Cutting a 12-site piece of the square lattice into fragments: lower bounds in the Hubbard model

The sites, with one orbital each, lie on a square grid:

 1   2       3   4
 5   6   7   8
     9  10  11
    12

The 14 nearest-neighbour bonds are 1–2, 3–4, 5–6–7–8, 9–10–11, 1–5, 2–6, 3–8, 6–9, 7–10, 8–11 and 9–12. The Hamiltonian is H = −t Σ hᵢⱼ + U Σ nᵢ↑nᵢ↓, where hᵢⱼ = Σσ (c†ᵢσ cⱼσ + h.c.) hops along a bond. Here t = 1 and U = 4, so energies are in units of t.

We bound E₀, the lowest energy of this finite lattice model with 11 electrons, using interacting pieces of at most six sites.

Bounds are rounded outwards (lower ones down, upper ones up), unless marked “about”. Gaps and percentages come from the printed numbers.

From above, the best determinant found gives −6.936 and a Lanczos vector of spin 1/2 over 731,808 determinants gives E₀ ≤ −8.230, with a hopping energy of −12.0. For a lower bound, put xᵢ = nᵢ − 1 and qᵢ = xᵢ²/2. Since Σxᵢ = −1, the on-site terms equal 4Σqᵢ − 2, and any multiple μ(Σxᵢ + 1) can be subtracted. If H is cut into pieces, E₀ is at least the sum of their lowest eigenvalues, each taken over all electron numbers N and spins S (Anderson's bound).

Start with the bonds. Each term is shared equally among those of the 14 pieces that contain it. Here μ = −2.4, which leaves a constant of 0.4. Like pieces share a row.

piece | how many | N, S | energy ≥
−h₁₂ + 2(q₁ + q₂) + 1.2(x₁ + x₂) | 2 | 2, 0 | −1.237
−h₂₆ + 2q₂ + q₆ + 1.2x₂ + 0.6x₆ | 2 | 2, 0 | −1.427
−h₃₄ + 2q₃ + 4q₄ + 1.2x₃ + 2.4x₄ | 1 | 1, 1/2 | −1.305
−h₃₈ + 2q₃ + (4/3)q₈ + 1.2x₃ + 0.8x₈ | 3 | 2, 0 | −1.350
−h₆₇ + q₆ + (4/3)q₇ + 0.6x₆ + 0.8x₇ | 2 | 2, 0 | −1.506
−h₇₈ + (4/3)(q₇ + q₈) + 0.8(x₇ + x₈) | 3 | 2, 0 | −1.442
−h₉,₁₂ + (4/3)q₉ + 4q₁₂ + 0.8x₉ + 2.4x₁₂ | 1 | 1, 1/2 | −1.276

So E₀ ≥ 0.4 − 2×1.237 − 2×1.427 − 1.305 − 3×1.350 − 2×1.506 − 3×1.442 − 1.276 = −18.897. The pieces' ground states disagree: ⟨q₃⟩ is 0.158 in {3, 8} but 0.225 in {3, 4} (the symmetry-averaged trial state has 0.131). Moving a little of a term to the piece where it contributes the higher energy raises the sum.

The next table tunes the shares, then adds a free-electron piece that spans the whole graph (its minimum is −Σ|one-electron levels|), and then lets overlapping pieces trade terms Sᵢ·Sⱼ, xᵢxⱼ and longer hops that cancel in the sum. Each entry has its own tuned μ. A piece that lies inside a larger one is dropped. A linking piece is a bond that those rings miss, with its neighbours if that makes at most six.

pieces | how many | sites in each | equal | tuned | free piece | trades | gap/hopping energy | seconds
bonds | 14 | 2 | −18.85 | −18.65 | −12.59 | −12.59 | 36% | 0.9
stars (a site and its neighbours) | 10 | 3–5 | −11.69 | −10.60 | −10.47 | −10.32 | 17% | 2.1
connected triples | 23 | 3 | −13.60 | −12.79 | −11.29 | −11.12 | 24% | 4.3
squares with linking pieces | 5 | 4–5 | −10.36 | −9.76 | −9.75 | −9.65 | 12% | 1.2
connected sets of four | 37 | 4 | −13.20 | −9.77 | −9.77 | −9.58 | 11% | 24
fused squares (joined in pairs where they share a bond) with linking pieces | 4 | 4–6 | −9.89 | −9.35 | −9.35 | −9.28 | 8.8% | 2.9

For the fused squares with linking pieces, the three steps remove 33%, 0% and 4% of the equal shares' gap. The connected sets of four end above the squares with linking pieces, although the latter have up to five sites. Without the free piece, the tuned bonds do worse than simply dropping U, which gives about −14.73.

Here is a whole certificate on the fused squares with linking pieces, with the shares from the column “tuned” rounded. Here μ = −1.1, which leaves a constant of −0.9. A piece's slack is its mean in the trial state less its bound.

piece | copies | N, S | energy ≥ | slack
−(h₁₂ + h₁₅ + h₂₆ + h₅₆) + 4(q₁ + q₂ + q₅) + 1.1q₆ + 1.1(x₁ + x₂ + x₅) + 0.6x₆ | 1 | 4, 0 | −2.374 | 0.339
−(h₃₄ + h₃₈) − 0.2h₇₈ − 0.3h₈,₁₁ + 4(q₃ + q₄) + 0.3q₇ + 2.3q₈ + 0.4q₁₁ + 1.1(x₃ + x₄) + 0.1(x₇ + x₁₁) + 0.6x₈ | 1 | 4, 0 | −1.655 | 0.176
−(h₆₇ + h₇,₁₀ + h₁₀,₁₁) − 0.6(h₆₉ + h₉,₁₀) − 0.8h₇₈ − 0.7h₈,₁₁ + 2.9q₆ + 3.7q₇ + 1.7q₈ + 1.1q₉ + 3.8q₁₀ + 3.6q₁₁ + 0.5(x₆ + x₈) + x₇ + x₁₀ + x₁₁ + 0.3x₉ | 1 | 6, 0 | −3.231 | 0.543
−0.4(h₆₉ + h₉,₁₀) − h₉,₁₂ + 2.9q₉ + 0.2q₁₀ + 4q₁₂ + 0.8x₉ + 0.1x₁₀ + 1.1x₁₂ | 1 | 2, 0 | −1.261 | 0.132

So E₀ ≥ −0.9 − 2.374 − 1.655 − 3.231 − 1.261 = −9.421. The slacks add up to 1.190, which is this certificate's gap up to rounding, and 46% of that lies in the piece on {6, 7, 8, 9, 10, 11}. The best entry in the table of all the cuts gives −9.28 ≤ E₀ ≤ −8.230.